Li²⁺ in a magic-angle cone with a Robin wall: local-energy bounds

In atomic units, H = −½∇² − 3/r acts in the 3D continuum region r < 1, cos θ > 1/√3, with ∂ψ/∂r = −0.25ψ at r = 1 and ψ = 0 on the cone. Bound E, the lowest level with the angular factor 3cos²θ − 1, from both sides. Levels are counted within that sector.

Bounds are rounded outwards (lower ones down, upper ones up). Gaps come from the printed numbers.

The angular factor is an eigenfunction of the angular Laplacian with eigenvalue −6. Put r = x and write the radial function as r² f(x). On 0 < x < 1,
  Hf = [−x f″ − 6f′ − 6f]/(2x).
The boundary condition is f′(1) = −(9/4)f(1). If f > 0 inside, E lies between the extremes of the local energy e = Hf/f (Barta). For e to stay finite, f needs f′(0) = −f(0) (the cusp).

For f = a₀ + a₁x + a₂x² that means a₀ + a₁ = 0 and 9a₀ + 13a₁ + 17a₂ = 0, so f = 17 − 17x + 4x². Then e = (23 − 12x)/(17 − 17x + 4x²), which is least at x = 0 and greatest at x = 1, so 23/17 ≤ E ≤ 2.75.

Degree 4 allows:
  f = 55 − 55x + 5x² + 10x³ − 3x⁴,
  f′ = −55 + 10x + 30x² − 12x³,
  f″ = 10 + 60x − 36x²,
  2x·Hf = 260x − 270x² + 48x³ + 18x⁴,
  e = (130 − 135x + 24x² + 9x³)/(55 − 55x + 5x² + 10x³ − 3x⁴).
Expand both polynomials in x^j(1 − x)^(4 − j):
j | numerator | denominator | ratio
0 | 130 | 55 | 2.3636
1 | 385 | 165 | 2.3333
2 | 399 | 170 | 2.3471
3 | 172 | 75 | 2.2933
4 | 28 | 12 | 2.3333
The denominators are positive, so f has no other zero and e is a weighted mean of the ratios. Rows 3 and 0, rounded outwards, prove 2.2933 ≤ E ≤ 2.3637. Subdivision sharpens that to 2.3188 ≤ E ≤ 2.3637, with e least near x = 0.85.

Degree 6 does better:
  f = 1428 − 1428x + 138x² + 242x³ − 59x⁴ − 14x⁵ + 5x⁶,
  f′ = −1428 + 276x + 726x² − 236x³ − 70x⁴ + 30x⁵,
  f″ = 276 + 1452x − 708x² − 280x³ + 150x⁴,
  2x·Hf = 6636x − 6636x² + 672x³ + 1054x⁴ − 246x⁵ − 30x⁶,
  e = (3318 − 3318x + 336x² + 527x³ − 123x⁴ − 15x⁵)/(1428 − 1428x + 138x² + 242x³ − 59x⁴ − 14x⁵ + 5x⁶).
Expand both polynomials in x^j(1 − x)^(6 − j):
j | numerator | denominator | ratio
0 | 3318 | 1428 | 2.32353
1 | 16590 | 7140 | 2.32353
2 | 33516 | 14418 | 2.32459
3 | 35051 | 15074 | 2.32526
4 | 20064 | 8635 | 2.32357
5 | 5982 | 2574 | 2.32401
6 | 725 | 312 | 2.32372
Rows 0 and 3, rounded outwards, prove 2.32352 ≤ E ≤ 2.32527. Subdivision sharpens that to 2.32352 ≤ E ≤ 2.32441, with e least at x = 0.

The next level in the sector is Δ ≈ 18.9 higher. Polynomials fitted to flatten e about a numerical solution's energy, checked exactly, give:
degree | lower | upper | gap/Δ | seconds
4 | 2.3222 | 2.3267 | 2.4e-4 | 0.008
6 | 2.32392 | 2.32405 | 6.9e-6 | 0.01
8 | 2.32398846 | 2.32398914 | 3.6e-8 | 0.01

At E ≈ 2.324 the eigenfunction's series begins 1 − x + 0.0966x² + 0.170x³ − 0.0407x⁴ − 0.0109x⁵, and f/1428 begins 1 − x + 0.0966x² + 0.169x³ − 0.0413x⁴ − 0.00980x⁵. The printed f of degree 6 has ⟨r⟩ ≈ 0.8165, against 0.8165 for the eigenfunction (both uncertified). Its bounds are 4.7e-5 Δ apart, while its mean energy agrees with E to 1e-8 Δ.

The sector's lowest level of H + g/r is concave in g, with slope ⟨1/r⟩. Local-energy bounds put it above 2.451354 at g = 0.1, above 2.196528 at g = −0.1 and below 2.323989 at g = 0. The two chords give 1.27365 ≤ ⟨1/r⟩ ≤ 1.27461.